Raising a lower bound a few operators at a time: 10 electrons in 7 orbitals of the triplet [CH]=N[O]

The triplet CHNO (SMILES [CH]=N[O]). It lies in the xy plane. Bond lengths in Å: C–N, N–O 1.24. We keep 10 electrons in 7 localized ROHF/cc-pVDZ orbitals of the triplet, and freeze the other 12. Filled in the mean field: 1 = s(O), 2 = π(N–O), 3 = pz(O), 4 = πz(C–N). Half filled: 5 = π*(N–O), 6 = sp(C). Empty: 7 = πz*(C–N).

Let a_p and b_p remove an up and a down electron from orbital p, and E_pq = a_p†a_q + b_p†b_q. Then H = Σ h_pq E_pq + ½ Σ (pq|rs) (E_pq E_rs − δ_qr E_ps) is defined by these rounded integrals, with h_pq = h_qp and (pq|rs) = (qp|rs) = (rs|pq). Any others are set to zero. That can drop small repulsion integrals, apart from their mean field, which we add to h. With that and the rounding, this H is only a model of the active space. Energies are in millihartree.
h11 = −5342, h22 = −4428, h33 = −4949, h44 = −3806, h55 = −4782, h66 = −3061, h77 = −3542, h12 = 80, h15 = 9, h16 = 10, h25 = 369, h26 = 255, h34 = −227, h37 = −304, h47 = 553, h56 = −67
(11|11) = 877, (11|22) = 383, (11|33) = 724, (11|44) = 267, (11|55) = 680, (11|66) = 212, (11|77) = 301, (22|22) = 592, (22|33) = 417, (22|44) = 457, (22|55) = 470, (22|66) = 336, (22|77) = 460, (33|33) = 749, (33|44) = 311, (33|55) = 636, (33|66) = 239, (33|77) = 342, (44|44) = 520, (44|55) = 337, (44|66) = 414, (44|77) = 508, (55|55) = 671, (55|66) = 259, (55|77) = 361, (66|66) = 580, (66|77) = 436, (77|77) = 527
(12|12) = 19, (13|13) = 120, (15|15) = 112, (17|17) = 12, (23|23) = 10, (24|24) = 23, (25|25) = 116, (26|26) = 39, (27|27) = 23, (34|34) = 11, (35|35) = 31, (37|37) = 44, (46|46) = 18, (47|47) = 150, (56|56) = 8, (57|57) = 9, (67|67) = 29
(11|16) = −35, (11|25) = −159, (11|26) = −47, (11|34) = 13, (11|37) = 127, (11|47) = −61, (11|56) = 24, (22|12) = −9, (22|16) = 8, (22|25) = 76, (22|26) = −68, (22|34) = 29, (22|47) = −127, (22|56) = −21, (33|12) = −11, (33|16) = −13, (33|25) = −127, (33|26) = −49, (33|34) = 23, (33|37) = 115, (33|47) = −72, (33|56) = 18, (44|16) = 14, (44|25) = 71, (44|37) = −47, (44|47) = −45, (44|56) = −8, (55|12) = −8, (55|15) = −8, (55|16) = −12, (55|25) = −107, (55|26) = −56, (55|34) = 21, (55|37) = 82, (55|47) = −80, (55|56) = 13, (66|16) = 19, (66|25) = 43, (66|26) = 62, (66|34) = −22, (66|37) = −46, (66|47) = 80, (77|16) = 13, (77|25) = 62, (77|37) = −42, (77|47) = −33
(12|15) = −43, (13|17) = 37, (13|23) = −9, (15|16) = 8, (15|25) = −10, (16|25) = 9, (16|37) = −8, (23|35) = −13, (24|27) = −19, (24|45) = 9, (24|57) = −10, (24|67) = 13, (25|26) = −9, (25|37) = −50, (25|47) = −29, (25|56) = −24, (26|34) = −14, (26|37) = −12, (26|47) = 56, (26|56) = 8, (27|45) = −9, (27|46) = 9, (27|57) = 10, (34|47) = −35, (35|57) = 8, (37|47) = −10, (46|67) = 16, (47|56) = 14

E₀ is the lowest energy of this finite-basis H for 10 electrons with total spin 1. ⟨H⟩ is linear in the moments γ_pq = ⟨E_pq⟩ and Γ(pq|rs) = ⟨E_pq E_rs⟩ − δ_qr γ_ps, the spin-free one- and two-electron reduced density matrices (RDMs). As H is real, we can take the state to be real, with γ_pq = γ_qp and Γ(pq|rs) = Γ(rs|pq) = Γ(qp|sr). Minimizing ⟨H⟩ over all values of the moments that meet a chosen set of necessary conditions is a semidefinite program, and gives a lower bound (the variational 2-RDM method, or bootstrap).

Our operators are the excitations E_pq, the triplet excitations M_pq = √6 b_p†a_q, the singlet pairs S_pq = b_q a_p + b_p a_q, the triplet pairs T_pq = √6 a_q a_p, the hole pairs S† and T†, and c_p = √2 a_p and c†. The square roots only clear fractions. Averaging a state over all directions of its spin leaves γ and Γ unchanged, so we always do so, for trial states too. Then γ and Γ determine the averages of our operators' products. Normal ordering gives
⟨E_pq†E_rs⟩ = δ_pr γ_qs + Γ(qp|rs)
⟨M_pq†M_rs⟩ = 3δ_pr γ_qs − Γ(qp|rs) − 2Γ(qs|rp)
⟨S_pq†S_rs⟩ = Γ(pr|qs) + Γ(ps|qr)
⟨T_pq†T_rs⟩ = Γ(pr|qs) − Γ(ps|qr)
For holes, add 2δ_pq w_rs + 2δ_rs w_pq − δ_ps w_rq − δ_rq w_ps to each Γ(pq|rs), where w = δ − γ.

The N-representability conditions that we impose are:
- Sum rules, two for the number of electrons and one for the total spin: Σ γ_pp = 10, Σ_r Γ(pq|rr) = 9γ_pq and Σ Γ(pq|qp) = −34.
- Box bounds: 0 ≤ γ_pp ≤ 2, 0 ≤ Γ(pp|qq) ≤ 4, and any other γ is within ±1 and Γ within ±2.
- ⟨A†A⟩ ≥ 0 for each single operator A above.
- The square O†O has ⟨O†O⟩ ≥ 0 for every real combination O of the operators in a chosen basis, so that their moment matrix ⟨A†B⟩ is positive semidefinite. It has a block for each type of operator, and the constant 1 counts as type E. Complete blocks give the P (S, T), Q (S†, T†) and G (E, M) conditions.

This H is small enough to diagonalize, so we do that first. To make a trial state, we take the main kets of the exact lowest state, and optimize and round their amplitudes. This trial state, which we don't normalize, gives an upper bound. In its kets, pq creates the singlet pair a_p†b_q† + a_q†b_p†, pp creates a_p†b_p†, and a lone p creates a_p†.
ψ = 50|11 22 33 44 5 6⟩ − 9|11 22 33 77 5 6⟩ − 5|11 37 44 55 2 6⟩ − 3|11 22 33 46 5 7⟩ − 3|11 33 47 66 2 5⟩ − 2|11 22 34 77 5 6⟩ − 2|11 22 37 44 5 6⟩ − 2|11 22 44 77 5 6⟩ + 2|11 33 44 55 2 6⟩ + 2|11 33 44 66 2 5⟩ − |11 22 33 47 5 6⟩ − |11 22 44 56 3 7⟩ − |11 24 33 55 6 7⟩ − |11 34 55 77 2 6⟩ + |11 37 44 66 2 5⟩ − |11 44 55 77 2 6⟩
Its energy is U ≈ −25749.351, and its correlation energy, counted from its first ket, is 47. The orbitals hold 2.00, 1.97, 1.97, 1.92, 1.02, 1.01 and 0.11 electrons. By the gap we mean U minus the lower bound, and by a gain or loss a rise or fall of the lower bound. We also solve with complete blocks beforehand, and use that bound and E₀ to judge our progress and decide when to stop.

We start from the 97 operators that come nearest to annihilating ψ, and add 16 by a quick search that, after each solve, takes the candidate with the highest estimated gain per operator. That gives this basis:
Block E: all but the constant, E11, E41, E42, E43, E44, E46, E51, E52, E53, E54, E61, E63, E71, E75 and E76
Block M: all but M41, M42, M43, M47, M51, M52, M53, M54, M55, M56, M61, M62, M63, M64, M65, M66, M67, M71, M72, M73, M74, M75 and M76
Block S: S27, S33, S47, S55, S56, S57, S66, S67, S77
Block S†: all but S27†, S36†, S37†, S45†, S46† and S67†
Block T: T27, T37, T47, T57, T67
Block T†: all but T26†, T27†, T36†, T45†, T46†, T56†, T57† and T67†
Block c: c7
Block c†: c1†, c2†, c3†
The bound is then −25951.9.

At each step we look for single operators or small groups that would rule out the current minimizer, and shortlist them, mainly by cheap estimates that use ψ. We try each candidate by solving again, and keep the one that raises the bound most per operator. Those that we show or work through are picked afterwards: the winner, and a sample that favours large gains and violations. Choices are made before rounding, and ties or very near ties are broken arbitrarily. Gains, losses and computed bounds follow from the rounded gaps, so a very small gain or loss shows as zero. Moments, matrix entries, weights and other diagnostics are each rounded from unrounded values, so they can disagree in the last digits, or show as zero when small. Numbers are computed in floating point unless they are called proved. Proved bounds are rounded outwards, and the windows between them come from the printed numbers, as do percentages. By the minimizer we mean the optimal moments, taken near their analytic centre if they aren't unique.

The dual solution is a certificate: it writes ⟨H⟩ as the bound plus nonnegative terms, such as weighted squares. A term's slack is its value in ψ, so the slacks add up to the gap and show where the bound, or ψ, falls short. In a tight certificate, an operator's square can therefore have a large weight only if the operator nearly annihilates ψ. A certificate's split into squares isn't unique, so squares that we quote in different places can come from different splits. If a square averages to −v at the minimizer, forcing it up to zero should raise the bound by about kv²/2, where k is its stiffness. A new operator often gains more than that, since it allows other squares too. One extra solve gives the stiffness of every square: 1/k = gᵀ(∇²Φ)⁻¹g, where g is the gradient of that average with respect to the independent moments, and Φ = −μ Σ log det is the interior-point solver's barrier, summed over the blocks and scalar inequalities, at the central path's point with μ = gap/200.

Step 1. The gap is 202.5. We try 29 candidates, and show 13.
Slack in each block or other part of the certificate, leaving out any that rounds to zero: single operators 8, E 169, M 6, S 2, S† 16, T† 2.
(a) The minimizer has Γ(26|44) = −1.26 (0.07 in ψ; coefficient 0 in ⟨H⟩) and γ44 = 1.48 (1.92 in ψ). For A = M24, B = M64 and C = M27,
⟨A†A⟩ = 3γ44 − 2Γ(22|44) − Γ(24|42) = 1.12
⟨A†B⟩ = −Γ(24|46) − 2Γ(26|44) = 2.09, ⟨B†B⟩ = 3γ44 − 2Γ(44|66) − Γ(46|64) = 2.52
⟨A†C⟩ = 3γ47 − 2Γ(22|47) − Γ(24|72) = −0.59, ⟨B†C⟩ = −2Γ(26|47) − Γ(27|46) = 0.37, ⟨C†C⟩ = 3γ77 − 2Γ(22|77) − Γ(27|72) = 0.89
So O = A − 0.7B + 0.5C has ⟨O†O⟩ = −1.2, against 1.5 in ψ.
Adding M64 would give the enlarged matrix the lowest eigenvalue −1.0, whose eigenvector's square has stiffness 25, which suggests a gain of 13. It gains 15.8.
(b) The minimizer has Γ(26|44) = −1.26 (0.07 in ψ; coefficient 0 in ⟨H⟩), Γ(33|33) = 0.65 (1.94 in ψ), Γ(26|33) = 0.55 (0.07 in ψ; coefficient −98 in ⟨H⟩, counting every term with this moment), γ33 = 1.32, γ44 = 1.48, γ66 = 1.16, Γ(26|62) = −0.71, Γ(33|44) = 2.25 and Γ(44|44) = 1.01. For O = E26 + 0.9 E44 − 0.8 E33,
⟨O†O⟩ = [γ66 + Γ(26|62)] + 0.81[γ44 + Γ(44|44)] + 0.64[γ33 + Γ(33|33)] + 1.8Γ(26|44) − 1.6Γ(26|33) − 1.44Γ(33|44) = 0.45 + 2.02 + 1.26 − 2.27 − 0.88 − 3.24 = −2.66, against 0.17 in ψ.
Adding E44 would give eigenvalue −2.3 and stiffness 48, so we expect 127. It gains 124.3.
Gains from other candidates: the constant → 123.0; E46 → 4.5; M42 → 11.2; M55 → 3.8; S37 → 4.8; S27† → 22.0; S36† and S45† → 29.5; S37† → 36.9; S45† → 18.9; T26† → 4.2; T57† → 43.6.
We keep E44, which counts the electrons in πz(C–N). The sum E44 + E77 counts the electrons in πz(C–N) and πz*(C–N) together, and that number fluctuates much less than its parts: its variance is 0.033 in ψ, against 0.13 for E44 alone. The new certificate has E44 in the square of E25 + 0.83 E44 − 0.81 E33 + 0.47 E77 + …, with weight 66, and its cross terms with E44 supply 110 of the coefficient 142 of Γ(25|44) in ⟨H⟩.

Step 2. The gap is 78.2. We try 29 candidates, and show 13.
Slack by part: single operators 3, E 63, M 3, S 1, S† 6, T† 2.
Terms with most slack, taking at most one from each block: the square of E25 + 0.84 E66 − 0.74 E33 − 0.63 E37 + … with weight 65 has 25.
(a) The minimizer has Γ(22|33) = 2.83 (3.90 in ψ) and γ55 = 1.59 (1.02 in ψ). For A = T23† and B = T57†,
⟨A†A⟩ = 6 − 3γ22 − 3γ33 + Γ(22|33) − Γ(23|32) = 0.11
⟨A†B⟩ = Γ(25|37) − Γ(27|35) = 0.82, ⟨B†B⟩ = 6 − 3γ55 − 3γ77 + Γ(55|77) − Γ(57|75) = 1.05
So O = A − 0.6B has ⟨O†O⟩ = −0.50, against 0.71 in ψ.
Adding T57† would give eigenvalue −0.53 and stiffness 64, so we expect 9.0. It gains 11.5.
(b) The minimizer has Γ(26|34) = 0.29 (0.00 in ψ; coefficient −28 in ⟨H⟩) and Γ(44|55) = 2.77 (1.97 in ψ). For A = E43, B = E26, C = E44 and D = E55,
⟨A†A⟩ = γ33 + Γ(34|43) = 0.31
⟨A†B⟩ = Γ(26|34) = 0.29, ⟨B†B⟩ = γ66 + Γ(26|62) = 0.15
⟨A†C⟩ = γ34 + Γ(34|44) = 0.73, ⟨B†C⟩ = Γ(26|44) = 0.27, ⟨C†C⟩ = γ44 + Γ(44|44) = 3.09
⟨A†D⟩ = Γ(34|55) = 0.39, ⟨B†D⟩ = Γ(26|55) = 0.32, ⟨C†D⟩ = Γ(44|55) = 2.77, ⟨D†D⟩ = γ55 + Γ(55|55) = 2.81
So O = A − 0.9B − 0.6C + 0.5D has ⟨O†O⟩ = −0.42, against 0.59 in ψ.
Adding E43 would give eigenvalue −0.35 and stiffness 39, so we expect 2.4. It gains 21.3.
(c) The minimizer has Γ(25|37) = 0.40 (0.18 in ψ; coefficient −100 in ⟨H⟩), Γ(25|52) = −1.45 (−1.00 in ψ; coefficient 116 in ⟨H⟩), γ22 = 1.89, γ77 = 0.25 and Γ(37|73) = −0.08. For O = E37 − 0.7 E52,
⟨O†O⟩ = [γ77 + Γ(37|73)] + 0.49[γ22 + Γ(25|52)] − 1.4Γ(25|37) = 0.170 + 0.216 − 0.560 = −0.174, against 0.27 in ψ.
Adding E52 would give eigenvalue −0.28 and stiffness 8.6, so we expect 0.3. It gains 18.3.
Gains from other candidates: E42 → 2.3; E46 → 6.4; M43, M55 and M66 → 5.9; M43 and M66 → 4.8; M47 → 8.0; S36† → 2.1; S37† → 4.9; S46† → 0.2; T26† → 2.8; T56† → 2.7.
We keep E43, which moves an electron from pz(O) to πz(C–N).

Step 3. The gap is 56.9. We try 29 candidates, and show 8.
Terms with most slack: the square of E25 − 0.52 E33 + 0.46 E66 − 0.44 E55 + … with weight 150 has 15.
The minimizer has Γ(24|67) = −0.27 (0.00 in ψ; coefficient 26 in ⟨H⟩) and Γ(22|77) = 0.32 (0.18 in ψ). For A = M27, B = M46 and C = M64,
⟨A†A⟩ = 3γ77 − 2Γ(22|77) − Γ(27|72) = 0.25
⟨A†B⟩ = −2Γ(24|67) − Γ(27|64) = 0.22, ⟨B†B⟩ = 3γ66 − 2Γ(44|66) − Γ(46|64) = 0.39
⟨A†C⟩ = −2Γ(26|47) − Γ(27|46) = 0.76, ⟨B†C⟩ = −3Γ(46|46) = −0.07, ⟨C†C⟩ = 3γ44 − 2Γ(44|66) − Γ(46|64) = 2.67
So O = A − 0.5B − 0.3C has ⟨O†O⟩ = −0.11, against 0.23 in ψ.
Adding M64 would give eigenvalue −0.11 and stiffness 63, so we expect 0.4. It gains 0.9.
Other candidates:
add | lowest eigenvector of the enlarged matrix | eigenvalue −v | eigenvector's square in ψ | k | kv²/2 | gain
E46 | 0.7 E46 + 0.5 E36 − 0.4 E27 − 0.2 E45 + … | −0.52 | 0.042 | 5.5 | 0.7 | 2.8
E52 | 0.8 E37 − 0.4 E52 + 0.3 E56 + 0.3 E47 + … | −0.23 | 0.077 | 470 | 12 | 16.4
S24, S46 | 0.9 S67 − 0.3 S27 + 0.2 S46 + 0.2 S24 + … | −0.12 | 0.13 | 130 | 0.9 | 1.9
S44 | 0.8 S77 + 0.5 S66 + 0.3 S47 + 0.2 S44 + … | −0.075 | 0.020 | 110 | 0.3 | 0.7
S36† | 0.7 S36† + 0.6 S24† + 0.4 S35† + 0.1 S23† + … | −0.13 | 0.006 | 18 | 0.2 | 1.4
T26† | 0.7 T26† + 0.7 T47† + 0.2 T37† + 0.04 T15† + … | −0.55 | 0.027 | 9.4 | 1.4 | 2.1
T57† | 0.9 T23† − 0.4 T57† − 0.2 T35† + 0.1 T24† + … | −0.29 | 0.21 | 69 | 2.9 | 6.0
We keep E52, which moves an electron from π(N–O) to π*(N–O). To see why E37 and E52 go together, note that E37|11 37 44 55 2 6⟩ = −2 E52|11 22 33 44 5 6⟩. These kets have amplitudes −5 and 50 in ψ, so they cancel in E37 − 0.2 E52. Its square averages to 0.017 in ψ, against 0.052 for E37 alone. The new certificate has E52 in the square of E37 + 0.63 E33 − 0.49 E44 − 0.33 E52 + …, with weight 89, and its cross terms with E52 supply −59 of the coefficient −100 of Γ(25|37) in ⟨H⟩.

Step 4. The gap is 40.5. We try 30 candidates, and show 8.
Terms with most slack: the square of E66 + E47 + 0.63 E26 − 0.55 E37 + … with weight 93 has 8; the square of S22† + 0.77 S44† + 0.73 S33† + 0.72 S25† + … with weight 18 has 2.5; the square of S46† with weight 37 has 1.5.
The minimizer has Γ(22|77) = 0.33 (0.18 in ψ) and Γ(24|67) = −0.17 (0.00 in ψ; coefficient 26 in ⟨H⟩). For A = M27, B = M46 and C = M64,
⟨A†A⟩ = 3γ77 − 2Γ(22|77) − Γ(27|72) = 0.15
⟨A†B⟩ = −2Γ(24|67) − Γ(27|64) = 0.18, ⟨B†B⟩ = 3γ66 − 2Γ(44|66) − Γ(46|64) = 0.35
⟨A†C⟩ = −2Γ(26|47) − Γ(27|46) = 0.69, ⟨B†C⟩ = −3Γ(46|46) = −0.05, ⟨C†C⟩ = 3γ44 − 2Γ(44|66) − Γ(46|64) = 2.73
So O = A − 0.4B − 0.3C has ⟨O†O⟩ = −0.12, against 0.22 in ψ.
Adding M64 would give eigenvalue −0.11 and stiffness 100, so we expect 0.6. It gains 1.7.
Other candidates:
add | eigenvector | −v | in ψ | k | kv²/2 | gain
E46 | 0.7 E46 + 0.5 E36 − 0.3 E27 − 0.2 E45 + … | −0.37 | 0.038 | 5.2 | 0.4 | 2.1
M47 | 0.6 M37 + 0.5 M47 + 0.4 M22 − 0.3 M33 + … | −0.13 | 0.052 | 120 | 1.0 | 2.0
S44 | 0.9 S77 + 0.3 S66 + 0.2 S56 + 0.2 S44 + … | −0.10 | 0.024 | 81 | 0.4 | 1.0
S27† | 0.8 S27† − 0.6 S24† − 0.2 S23† + 0.1 S35† + … | −0.058 | 0.0061 | 810 | 1.4 | 2.4
S36†, S46† | 0.7 S36† + 0.7 S46† + 0.2 S24† + 0.1 S35† + … | −0.29 | 0.016 | 3.2 | 0.1 | 1.9
S67† | 0.9 S24† + 0.4 S67† − 0.2 S13† − 0.1 S57† + … | −0.17 | 0.11 | 4.3 | 0.1 | 4.7
T36† | 0.6 T35† + 0.6 T24† + 0.4 T23† + 0.3 T36† + … | −0.030 | 0.0082 | 210 | 0.1 | 0.6
We keep S67†, which puts a singlet pair into sp(C) and πz*(C–N).

Step 5. The gap is 35.8. We try 30 candidates, and show 12.
Slack by part: single operators 4.0, E 21.2, M 2.5, S 0.6, S† 6.0, T† 1.5.
(a) The minimizer has Γ(33|37) = −0.21 (−0.08 in ψ; coefficient 230 in ⟨H⟩) and Γ(33|77) = 0.26 (0.18 in ψ). For A = M37, B = M47 and C = M33,
⟨A†A⟩ = 3γ77 − 2Γ(33|77) − Γ(37|73) = 0.06
⟨A†B⟩ = −2Γ(34|77) − Γ(37|74) = −0.16, ⟨B†B⟩ = 3γ77 − 2Γ(44|77) − Γ(47|74) = 0.27
⟨A†C⟩ = 3γ37 − 3Γ(33|37) = 0.16, ⟨B†C⟩ = −Γ(33|47) − 2Γ(34|73) = 0.10, ⟨C†C⟩ = 3γ33 − 3Γ(33|33) = 0.51
So O = A + 0.5B − 0.4C has ⟨O†O⟩ = −0.12, against 0.026 in ψ.
Adding M47 would give eigenvalue −0.11 and stiffness 160, so we expect 1.0. It gains 1.8.
(b) The minimizer has Γ(22|77) = 0.32 (0.18 in ψ) and Γ(24|67) = −0.15 (0.00 in ψ; coefficient 26 in ⟨H⟩). For A = M27, B = M24, C = M67 and D = M46,
⟨A†A⟩ = 3γ77 − 2Γ(22|77) − Γ(27|72) = 0.123
⟨A†B⟩ = 3γ47 − 2Γ(22|47) − Γ(24|72) = −0.088, ⟨B†B⟩ = 3γ44 − 2Γ(22|44) − Γ(24|42) = 0.10
⟨A†C⟩ = −2Γ(26|77) − Γ(27|76) = −0.058, ⟨B†C⟩ = −Γ(24|76) − 2Γ(26|74) = −0.122, ⟨C†C⟩ = 3γ77 − 2Γ(66|77) − Γ(67|76) = 0.31
⟨A†D⟩ = −2Γ(24|67) − Γ(27|64) = 0.15, ⟨B†D⟩ = −3Γ(24|64) = −0.05, ⟨C†D⟩ = −3Γ(46|76) = 0.09, ⟨D†D⟩ = 3γ66 − 2Γ(44|66) − Γ(46|64) = 0.35
So O = A + 0.9B + 0.6C − 0.4D has ⟨O†O⟩ = −0.12, against 0.12 in ψ.
Adding M67 would give eigenvalue −0.085 and stiffness 110, so we expect 0.4. It gains 1.2.
Gains from other candidates: E42 → 1.0; E46 → 1.8; E53 → 2.8; S25 → 0.2; S44 → 1.0; S27† → 1.5; S45† → 0.2; T26† → 1.4; T57† → 0.7; T67† → 0.6.
We keep E53, which moves an electron from pz(O) to π*(N–O).

Step 6. The gap is 33.0. We try 30 candidates, and show 9.
(a) The minimizer has Γ(22|44) = 3.57 (3.79 in ψ) and γ77 = 0.20 (0.11 in ψ). For A = S27† and B = S24†,
⟨A†A⟩ = 2 − γ22 − γ77 + Γ(22|77) + Γ(27|72) = 0
⟨A†B⟩ = −γ47 + Γ(22|47) + Γ(24|72) = 0.061, ⟨B†B⟩ = 2 − γ22 − γ44 + Γ(22|44) + Γ(24|42) = 0.04
So O = A − 0.7B has ⟨O†O⟩ = −0.066, against 0.011 in ψ.
Adding S27† would give eigenvalue −0.064 and stiffness 970, so we expect 2.0. It gains 2.9.
(b) The minimizer has Γ(27|64) = 0.17 (0.00 in ψ; coefficient 18 in ⟨H⟩) and Γ(24|67) = −0.16 (0.00 in ψ; coefficient 26 in ⟨H⟩). For A = T26† and B = T47†,
⟨A†A⟩ = 6 − 3γ22 − 3γ66 + Γ(22|66) − Γ(26|62) = 0.02
⟨A†B⟩ = Γ(24|67) − Γ(27|64) = −0.33, ⟨B†B⟩ = 6 − 3γ44 − 3γ77 + Γ(44|77) − Γ(47|74) = 0.15
So O = A + 0.8B has ⟨O†O⟩ = −0.41, against 0.050 in ψ.
Adding T26† would give eigenvalue −0.29 and stiffness 14, so we expect 0.6. It gains 1.3.
(c) The minimizer has Γ(35|64) = −0.24 (−0.01 in ψ; coefficient 0 in ⟨H⟩) and γ55 = 1.20 (1.02 in ψ). For A = S36† and B = S45†,
⟨A†A⟩ = 2 − γ33 − γ66 + Γ(33|66) + Γ(36|63) = 0
⟨A†B⟩ = Γ(34|65) + Γ(35|64) = −0.23, ⟨B†B⟩ = 2 − γ44 − γ55 + Γ(44|55) + Γ(45|54) = 0
So O = A + B has ⟨O†O⟩ = −0.46, against 0.064 in ψ.
Adding S36† and S45† would give eigenvalue −0.33 and stiffness 2.6, so we expect 0.1. They gain 2.7, and separately they gain 1.5 and 1.2.
Gains from other candidates: E42 → 1.1; E46 → 1.8; M47 → 1.1; M74 → 0.4; S25 → 0.2; T36† → 0.7.
We keep S27†, which puts a singlet pair into π(N–O) and πz*(C–N). Since S27† puts an electron into the nearly full π(N–O), it nearly annihilates ψ, and its square averages to only 0.016 there. The new certificate has S27† in the square of S27† + 0.66 S35† − 0.59 S24† + 0.45 S23† + …, with weight 36, and its cross terms with S27† supply −43 of the coefficient −254 of Γ(22|47) in ⟨H⟩.

Step 7. The gap is 30.1. We try 30 candidates, and show 7.
Terms with most slack: the square of E47 + 0.85 E66 + 0.5 E26 − 0.47 E33 + … with weight 125 has 5; the square of S22† + 0.83 S44† + 0.77 S25† + 0.62 S66† + … with weight 21 has 2.4; the square of S46† with weight 42 has 1.7.
(a) The minimizer has Γ(36|64) = −0.30 (−0.01 in ψ; coefficient 0 in ⟨H⟩). For A = S36† and B = S46†,
⟨A†A⟩ = 2 − γ33 − γ66 + Γ(33|66) + Γ(36|63) = 0
⟨A†B⟩ = −γ34 + Γ(34|66) + Γ(36|64) = −0.30, ⟨B†B⟩ = 2 − γ44 − γ66 + Γ(44|66) + Γ(46|64) = 0
So O = A + B has ⟨O†O⟩ = −0.60, against 0.033 in ψ.
Adding S36† and S46† would give eigenvalue −0.33 and stiffness 1.2, so we expect 0.1. They gain 4.9, and separately they gain 1.6 and 2.3.
(b) The minimizer has Γ(27|64) = 0.15 (0.00 in ψ; coefficient 18 in ⟨H⟩) and Γ(24|67) = −0.14 (0.00 in ψ; coefficient 26 in ⟨H⟩). For A = T26† and B = T47†,
⟨A†A⟩ = 6 − 3γ22 − 3γ66 + Γ(22|66) − Γ(26|62) = 0.01
⟨A†B⟩ = Γ(24|67) − Γ(27|64) = −0.29, ⟨B†B⟩ = 6 − 3γ44 − 3γ77 + Γ(44|77) − Γ(47|74) = 0.11
So O = A + 0.8B has ⟨O†O⟩ = −0.38, against 0.050 in ψ.
Adding T26† would give eigenvalue −0.25 and stiffness 13, so we expect 0.4. It gains 1.0.
Gains from other candidates: M42, M67 and M75 → 1.1; M43 and M66 → 0.6; M47 → 1.0; S44 → 0.9; T27† → 0.4.
We keep S36† and S46†.

Step 8. The gap is 25.23. We try 29 candidates, and show 6.
add | eigenvector | −v | in ψ | k | kv²/2 | gain
E46 | 0.7 E46 − 0.5 E27 − 0.3 E35 − 0.3 E57 + … | −0.15 | 0.032 | 32 | 0.36 | 0.49
E63 | 0.9 E17 + 0.3 E23 − 0.2 E24 + 0.1 E63 + … | −0.0083 | 0.014 | 1700 | 0.06 | 0.25
E76 | 0.6 E67 + 0.4 E27 + 0.4 E24 + 0.2 E76 + … | −0.028 | 0.047 | 660 | 0.26 | 0.96
M47 | 0.8 M37 + 0.4 M47 − 0.3 M33 − 0.2 M77 + … | −0.050 | 0.017 | 250 | 0.31 | 0.61
S44 | 0.8 S77 + 0.5 S66 + 0.2 S44 + 0.2 S56 + … | −0.089 | 0.027 | 120 | 0.48 | 0.86
S37† | 0.5 S33† + 0.4 S37† + 0.4 S11† + 0.4 S55† + … | −0.036 | 0.011 | 320 | 0.21 | 1.07
We keep S37†, which puts a singlet pair into pz(O) and πz*(C–N). The new certificate has S37† in the square of S11† + 0.35 S33† − 0.25 S25† + 0.14 S37† + …, with weight 136, and its cross terms with S37† supply all of the coefficient 74 of Γ(13|17) in ⟨H⟩.

Step 9. The gap is 24.16. We try 29 candidates, and show 10.
Slack by part: single operators 1.0, E 13.5, M 2.4, S 0.7, S† 5.2, T† 1.4.
add | eigenvector | −v | in ψ | k | kv²/2 | gain
E46 | 0.7 E46 − 0.6 E27 − 0.3 E57 − 0.1 E35 + … | −0.11 | 0.029 | 51 | 0.31 | 0.41
E76 | 0.5 E67 + 0.4 E27 + 0.4 E24 + 0.2 E76 + … | −0.028 | 0.046 | 720 | 0.28 | 0.88
M47 | 0.8 M37 + 0.4 M47 − 0.3 M33 − 0.2 M77 + … | −0.040 | 0.017 | 310 | 0.25 | 0.46
M52 | 0.7 M44 + 0.4 M22 + 0.3 M34 − 0.06 M52 + … | −0.0084 | 0.042 | 1000 | 0.04 | 0.20
M67 | 0.7 M24 + 0.5 M27 + 0.3 M67 + 0.3 M45 + … | −0.015 | 0.052 | 240 | 0.03 | 0.10
S44 | 0.8 S77 + 0.5 S66 + 0.2 S55 + 0.2 S44 + … | −0.086 | 0.027 | 130 | 0.48 | 0.88
S45† | 0.7 S45† − 0.4 S35† + 0.3 S24† + 0.3 S23† + … | −0.075 | 0.027 | 15 | 0.04 | 0.68
T26† | 0.7 T26† + 0.7 T47† + 0.2 T37† + 0.06 T34† + … | −0.18 | 0.027 | 20 | 0.32 | 0.47
T27† | 0.6 T23† + 0.5 T35† + 0.4 T24† − 0.4 T27† + … | −0.011 | 0.0057 | 1600 | 0.10 | 0.31
T57† | 0.9 T23† + 0.4 T35† − 0.1 T57† + 0.1 T24† + … | −0.024 | 0.0069 | 1400 | 0.40 | 0.89
We keep T57†, which puts a triplet pair into π*(N–O) and πz*(C–N).

Step 10. The gap is 23.27. We try 31 candidates, and show 10.
(a) The minimizer has Γ(24|67) = −0.10 (0.00 in ψ; coefficient 26 in ⟨H⟩) and Γ(22|77) = 0.28 (0.18 in ψ). For A = M27, B = M46, C = M36 and D = M64,
⟨A†A⟩ = 3γ77 − 2Γ(22|77) − Γ(27|72) = 0.069
⟨A†B⟩ = −2Γ(24|67) − Γ(27|64) = 0.104, ⟨B†B⟩ = 3γ66 − 2Γ(44|66) − Γ(46|64) = 0.280
⟨A†C⟩ = −2Γ(23|67) − Γ(27|63) = −0.020, ⟨B†C⟩ = −2Γ(34|66) − Γ(36|64) = −0.151, ⟨C†C⟩ = 3γ66 − 2Γ(33|66) − Γ(36|63) = 0.24
⟨A†D⟩ = −2Γ(26|47) − Γ(27|46) = 0.331, ⟨B†D⟩ = −3Γ(46|46) = −0.05, ⟨C†D⟩ = −3Γ(36|46) = 0.02, ⟨D†D⟩ = 3γ44 − 2Γ(44|66) − Γ(46|64) = 2.74
So O = A − 0.5B − 0.2C − 0.1D has ⟨O†O⟩ = −0.021, against 0.064 in ψ.
Adding M64 would give eigenvalue −0.026 and stiffness 290, so we expect 0.10. It gains 0.24.
(b) The minimizer has Γ(67|67) = −0.074 (0.00 in ψ; coefficient 29 in ⟨H⟩), Γ(44|44) = 1.78, Γ(46|46) = 0.02, Γ(47|47) = −0.39, Γ(66|66) = 0.07 and Γ(77|77) = 0.107. For O = S77 + 0.7 S66 + 0.2 S44,
⟨O†O⟩ = 2Γ(77|77) + 0.98Γ(66|66) + 0.08Γ(44|44) + 2.8Γ(67|67) + 0.8Γ(47|47) + 0.56Γ(46|46) = 0.214 + 0.069 + 0.142 − 0.207 − 0.312 + 0.011 = −0.083, against 0.046 in ψ.
Adding S44 would give eigenvalue −0.089 and stiffness 140, so we expect 0.55. It gains 0.88.
Gains from other candidates: E46 → 0.29; E76 → 0.88; M47 → 0.45; M53, M54 and M64 → 0.83; M62 → 0.17; S23, S24 and S46 → 0.01; T26† → 0.46; T46† → 0.05.
We keep S44, which takes a singlet pair from πz(C–N). Note that S77|11 22 33 77 5 6⟩ = S44|11 22 33 44 5 6⟩. These kets have amplitudes −9 and 50 in ψ, so they cancel in S77 + 0.18 S44. Its square averages to 0.026 in ψ, against 0.14 for S77 alone. The new certificate has S44 in the square of S77 + 0.67 S66 + 0.33 S47 + 0.21 S44 + …, with weight 8.2, and its cross terms with S44 supply 4.7 of the coefficient 18 of Γ(46|46) in ⟨H⟩.

Step 11. The gap is 22.39. We try 34 candidates, and show 9.
Terms with most slack: the square of E47 + 0.8 E66 + 0.58 E26 − 0.39 E33 + … with weight 127 has 3.7; the square of S25† + 0.99 S22† + 0.73 S11† + 0.69 S33† + … with weight 25 has 1.8; the square of M44 + 0.73 M77 + 0.64 M22 + 0.5 M34 + … with weight 14 has 1.6.
add | eigenvector | −v | in ψ | k | kv²/2 | gain
E42 | 0.8 E67 + 0.5 E42 + 0.2 E32 + 0.2 E45 + … | −0.047 | 0.041 | 200 | 0.22 | 0.47
E63 | 0.9 E17 + 0.3 E67 + 0.2 E23 + 0.08 E63 + … | −0.0034 | 0.011 | 2500 | 0.01 | 0.07
E76 | 0.5 E67 + 0.5 E27 − 0.4 E36 + 0.1 E76 + … | −0.019 | 0.038 | 1000 | 0.18 | 0.62
M74 | 0.6 M44 + 0.3 M34 + 0.3 M77 − 0.06 M74 + … | −0.013 | 0.043 | 1700 | 0.14 | 0.36
S25, S34 | 0.9 S77 + 0.4 S66 + 0.2 S44 + 0.2 S55 + … | −0.033 | 0.035 | 210 | 0.11 | 0.34
S45† | 0.7 S45† + 0.4 S23† − 0.4 S35† + 0.3 S24† + … | −0.082 | 0.024 | 7.1 | 0.02 | 0.58
T26† | 0.7 T26† + 0.7 T47† + 0.2 T37† + 0.07 T34† + … | −0.17 | 0.026 | 23 | 0.33 | 0.53
T27† | 0.7 T24† − 0.5 T27† − 0.4 T23† + 0.1 T57† + … | −0.014 | 0.018 | 520 | 0.05 | 0.11
T36† | 0.7 T35† + 0.4 T23† + 0.4 T24† + 0.3 T36† + … | −0.026 | 0.0084 | 400 | 0.14 | 0.52
We keep E76, which moves an electron from sp(C) to πz*(C–N).

Step 12. The gap is 21.77. We try 34 candidates, and show 12.
(a) The minimizer has Γ(33|77) = 0.24 (0.18 in ψ) and Γ(33|37) = −0.14 (−0.08 in ψ; coefficient 230 in ⟨H⟩). For A = M37, B = M47 and C = M33,
⟨A†A⟩ = 3γ77 − 2Γ(33|77) − Γ(37|73) = 0.048
⟨A†B⟩ = −2Γ(34|77) − Γ(37|74) = −0.118, ⟨B†B⟩ = 3γ77 − 2Γ(44|77) − Γ(47|74) = 0.30
⟨A†C⟩ = 3γ37 − 3Γ(33|37) = 0.074, ⟨B†C⟩ = −Γ(33|47) − 2Γ(34|73) = 0.04, ⟨C†C⟩ = 3γ33 − 3Γ(33|33) = 0.30
So O = A + 0.4B − 0.3C has ⟨O†O⟩ = −0.025, against 0.013 in ψ.
Adding M47 would give eigenvalue −0.034 and stiffness 290, so we expect 0.17. It gains 0.36.
(b) The minimizer has Γ(22|33) = 3.72 (3.90 in ψ) and γ55 = 1.12 (1.02 in ψ). For A = S45† and B = S23†,
⟨A†A⟩ = 2 − γ44 − γ55 + Γ(44|55) + Γ(45|54) = 0
⟨A†B⟩ = Γ(24|35) + Γ(25|34) = −0.053, ⟨B†B⟩ = 2 − γ22 − γ33 + Γ(22|33) + Γ(23|32) = 0.01
So O = A + 0.9B has ⟨O†O⟩ = −0.087, against 0.031 in ψ.
Adding S45† would give eigenvalue −0.080 and stiffness 10, so we expect 0.03. It gains 0.52.
(c) The minimizer has γ55 = 1.12 (1.02 in ψ) and γ25 = −0.09 (−0.05 in ψ; coefficient 738 in ⟨H⟩). For A = T35†, B = T23† and C = T36†,
⟨A†A⟩ = 6 − 3γ33 − 3γ55 + Γ(33|55) − Γ(35|53) = 0.031
⟨A†B⟩ = 3γ25 + Γ(23|35) − Γ(25|33) = −0.040, ⟨B†B⟩ = 6 − 3γ22 − 3γ33 + Γ(22|33) − Γ(23|32) = 0.060
⟨A†C⟩ = −3γ56 + Γ(33|56) − Γ(35|63) = −0.073, ⟨B†C⟩ = 3γ26 + Γ(23|36) − Γ(26|33) = −0.013, ⟨C†C⟩ = 6 − 3γ33 − 3γ66 + Γ(33|66) − Γ(36|63) = 0.20
So O = A + 0.6B + 0.4C has ⟨O†O⟩ = −0.028, against 0.0089 in ψ.
Adding T36† would give eigenvalue −0.023 and stiffness 430, so we expect 0.11. It gains 0.48.
Gains from other candidates: E54 → 0.38; S22, S25 and S34 → 0.34; S25 and S34 → 0.28; S34 → 0.12; T27† → 0.13; T36†, T45† and T67† → 1.41; T45† → 0.31; T56† → 0.52; T67† → 0.36.
We keep S45†, which puts a singlet pair into πz(C–N) and π*(N–O).

Step 13. The gap is 21.25. We try 30 candidates, and show 9.
(a) The minimizer has γ55 = 1.11 (1.02 in ψ) and γ34 = 0.07 (0.02 in ψ; coefficient −454 in ⟨H⟩). For A = T35† and B = T45†,
⟨A†A⟩ = 6 − 3γ33 − 3γ55 + Γ(33|55) − Γ(35|53) = 0.033
⟨A†B⟩ = −3γ34 + Γ(34|55) − Γ(35|54) = −0.110, ⟨B†B⟩ = 6 − 3γ44 − 3γ55 + Γ(44|55) − Γ(45|54) = 0.19
So O = A + 0.5B has ⟨O†O⟩ = −0.030, against 0.015 in ψ.
Adding T45† would give eigenvalue −0.047 and stiffness 280, so we expect 0.31. It gains 0.68.
(b) The minimizer has γ55 = 1.11 (1.02 in ψ) and γ34 = 0.07 (0.02 in ψ; coefficient −454 in ⟨H⟩). For A = T35†, B = T45†, C = T36† and D = T27†,
⟨A†A⟩ = 6 − 3γ33 − 3γ55 + Γ(33|55) − Γ(35|53) = 0.033
⟨A†B⟩ = −3γ34 + Γ(34|55) − Γ(35|54) = −0.110, ⟨B†B⟩ = 6 − 3γ44 − 3γ55 + Γ(44|55) − Γ(45|54) = 0.19
⟨A†C⟩ = −3γ56 + Γ(33|56) − Γ(35|63) = −0.073, ⟨B†C⟩ = Γ(34|65) − Γ(35|64) = −0.02, ⟨C†C⟩ = 6 − 3γ33 − 3γ66 + Γ(33|66) − Γ(36|63) = 0.19
⟨A†D⟩ = Γ(23|75) − Γ(25|73) = 0.00, ⟨B†D⟩ = Γ(24|75) − Γ(25|74) = 0.00, ⟨C†D⟩ = Γ(23|76) − Γ(26|73) = 0.03, ⟨D†D⟩ = 6 − 3γ22 − 3γ77 + Γ(22|77) − Γ(27|72) = 0.05
So O = A + 0.5B + 0.4C − 0.1D has ⟨O†O⟩ = −0.067, against 0.023 in ψ.
Adding T27†, T36† and T45† would give eigenvalue −0.071 and stiffness 320, so we expect 0.81. They gain 2.50, and separately they gain 0.12, 0.59 and 0.68.
(c) The minimizer has γ77 = 0.16 (0.11 in ψ) and Γ(24|67) = −0.05 (0.00 in ψ; coefficient 26 in ⟨H⟩). For A = T26† and B = T47†,
⟨A†A⟩ = 6 − 3γ22 − 3γ66 + Γ(22|66) − Γ(26|62) = 0.02
⟨A†B⟩ = Γ(24|67) − Γ(27|64) = −0.089, ⟨B†B⟩ = 6 − 3γ44 − 3γ77 + Γ(44|77) − Γ(47|74) = 0.07
So O = A + 0.8B has ⟨O†O⟩ = −0.078, against 0.050 in ψ.
Adding T26† would give eigenvalue −0.060 and stiffness 24, so we expect 0.04. It gains 0.20.
Gains from other candidates: E42 → 0.08; E46 → 0.21; E75 → 0.22; M43 → 0.16; M53 and M64 → 0.52; S25 and S34 → 0.27.
We keep T27†, T36† and T45†. The new certificate has T45† in the square of T35† + 0.41 T45† − 0.39 T27† − 0.21 T23† + …, with weight 45, and its cross terms with T45† supply −110 of the coefficient −454 of γ34 in ⟨H⟩.

Step 14. The gap is 18.75. We try 30 candidates, and show 10.
add | eigenvector | −v | in ψ | k | kv²/2 | gain
E46 | 0.7 E46 − 0.6 E27 − 0.4 E57 + 0.3 E45 + … | −0.050 | 0.030 | 76 | 0.10 | 0.15
M53 | 0.8 M27 + 0.4 M24 − 0.2 M23 + 0.1 M53 + … | −0.020 | 0.026 | 660 | 0.13 | 0.34
M53, M64 | 0.9 M27 − 0.2 M46 − 0.2 M57 − 0.2 M23 + … | −0.036 | 0.022 | 460 | 0.30 | 0.55
M53, M64, M75 | 0.9 M27 − 0.2 M46 − 0.2 M57 − 0.2 M23 + … | −0.045 | 0.030 | 400 | 0.41 | 0.74
M64 | 0.9 M27 − 0.3 M46 − 0.3 M57 − 0.1 M64 + … | −0.012 | 0.044 | 420 | 0.03 | 0.08
S25 | 0.8 S77 + 0.4 S66 + 0.2 S47 + 0.1 S25 + … | −0.018 | 0.036 | 270 | 0.04 | 0.12
S25, S34 | 0.9 S77 + 0.4 S66 + 0.2 S55 + 0.2 S44 + … | −0.031 | 0.030 | 230 | 0.11 | 0.26
T26† | 0.7 T26† + 0.7 T47† + 0.08 T15† + 0.07 T37† + … | −0.10 | 0.026 | 21 | 0.11 | 0.34
T46† | 0.5 T23† + 0.5 T46† + 0.4 T27† − 0.3 T24† + … | −0.038 | 0.018 | 320 | 0.23 | 0.56
T56† | 0.9 T25† − 0.2 T34† − 0.1 T47† − 0.1 T56† + … | −0.019 | 0.024 | 630 | 0.11 | 0.62
We keep T56†, which puts a triplet pair into π*(N–O) and sp(C).

Step 15. The gap is 18.13. We try 30 candidates, and show 7.
add | eigenvector | −v | in ψ | k | kv²/2 | gain
E46 | 0.7 E46 − 0.6 E27 − 0.3 E57 + 0.3 E45 + … | −0.066 | 0.027 | 81 | 0.18 | 0.26
M47 | 0.6 M37 − 0.5 M77 − 0.4 M33 + 0.2 M47 + … | −0.010 | 0.020 | 320 | 0.02 | 0.11
M53, M64 | 0.9 M27 − 0.3 M46 − 0.2 M57 − 0.2 M23 + … | −0.035 | 0.021 | 430 | 0.26 | 0.47
M64 | 0.9 M27 − 0.3 M46 − 0.2 M57 − 0.08 M64 + … | −0.014 | 0.042 | 410 | 0.04 | 0.11
S25 | 0.8 S77 + 0.4 S66 + 0.3 S47 + 0.1 S25 + … | −0.019 | 0.036 | 270 | 0.05 | 0.15
T26† | 0.7 T26† + 0.7 T47† + 0.1 T25† + 0.07 T37† + … | −0.13 | 0.024 | 22 | 0.19 | 0.75
T46† | 0.5 T23† + 0.5 T46† + 0.4 T27† − 0.3 T24† + … | −0.045 | 0.019 | 270 | 0.27 | 0.55
We keep T26†, which puts a triplet pair into π(N–O) and sp(C). Since T26† puts an electron into the nearly full π(N–O), it nearly annihilates ψ, and its square averages to only 0.043 there. The new certificate has T26† in the square of T15† + 0.68 T25† + 0.32 T26† + 0.14 T16† + …, with weight 56, and its cross terms with T26† supply −73 of the coefficient −134 of γ56 in ⟨H⟩.

In tables, O combines the new operators, and perhaps some already in the basis, so that its square has a negative average at the minimizer.

Steps 16 to 19, showing only what we keep:
step | gap | add | O | ⟨O†O⟩ | in ψ | gain
16 | 17.38 | T46† | T35† + 0.7 T23† + 0.6 T46† + 0.5 T36† | −0.055 | 0.033 | 0.60
17 | 16.78 | T67† | T24† + 0.4 T36† + 0.4 T46† + 0.1 T67† | −0.026 | 0.015 | 0.40
18 | 16.38 | S34 | S77 + 0.4 S66 + 0.2 S44 − 0.1 S34 + 0.05 S33 | −0.019 | 0.017 | 0.28
19 | 16.10 | S25 | S77 + 0.3 S66 + 0.2 S44 + 0.1 S25 − 0.1 S34 + 0.05 S33 | −0.012 | 0.024 | 0.22

At steps 12 and 19 we also tried adding many operators at once and pruning them, but got no better small group. With 22 operators added, the bound is −25765.23 and the gap is 15.88. We stop here to keep the program small.

To judge what completing one block would gain, we can add up kv²/2 over the negative eigenvectors that it would have at the last minimizer:
block | lowest eigenvalue | Σ kv²/2 | gain
E | −0.016 | 0.16 | 0.49
M | −0.050 | 0.56 | 1.59
S | −0.0072 | 0.02 | 0.12
T | 0.029 | 0 | 0.00
Completing every block, which gives all of P, Q and G, would leave a gap of 13.72. Adding the T1 and T2 conditions as well, ⟨O†O + OO†⟩ ≥ 0 for every cubic O, would leave 4.32.

To see which of the first 18 choices still matter, we take each out of the final basis in turn:
operators | gain when added | loss if removed now
E44 | 124.3 | 9.33
E43 | 21.3 | 0.26
E52 | 16.4 | 5.87
S67† | 4.7 | 4.26
E53 | 2.8 | 1.07
S27† | 2.9 | 2.61
S36†, S46† | 4.9 | 5.50
S37† | 1.07 | 1.18
T57† | 0.89 | 1.93
S44 | 0.88 | 1.25
E76 | 0.62 | 0.10
S45† | 0.52 | 2.33
T27†, T36†, T45† | 2.50 | 3.72
T56† | 0.62 | 0.89
T26† | 0.75 | 0.76
T46† | 0.60 | 0.68
T67† | 0.40 | 0.44
S34 | 0.28 | 0.30

The sum-of-squares certificate for the conditions that we chose, rounded to rational numbers and verified in exact arithmetic, proves E₀ ≥ −25765.24. These are some of its main squares:
weight | operator | slack
213 | E47 + 0.46 E66 + 0.36 E26 + 0.24 E74 + … | 2.1
115 | E25 − 0.85 E37 − 0.68 E55 + 0.54 E66 + … | 1.0
84 | T35† + 0.31 T23† − 0.27 T27† + 0.25 T45† + … | 0.1
47 | T23† + 0.36 T24† − 0.2 T45† + 0.16 T27† + … | 0.2
46 | E67 − 0.54 E13 + 0.45 E24 − 0.27 E23 + … | 2.2
15 | S77 + 0.35 S66 + 0.21 S44 + 0.19 S47 + … | 0.4
Note that E47|11 22 33 77 5 6⟩ = E74|11 22 33 44 5 6⟩. These kets have amplitudes −9 and 50 in ψ, so they cancel in E47 + 0.18 E74. Its square averages to 0.019 in ψ, against 0.078 for E47 alone.

With the trial state, we have proved −25765.24 ≤ E₀ ≤ −25749.35, a window of 15.89, or 34% of ψ's correlation energy. Our earlier diagonalization gave E₀ ≈ −25751.29, so the lower bound is off by 13.95 and the upper by 1.94.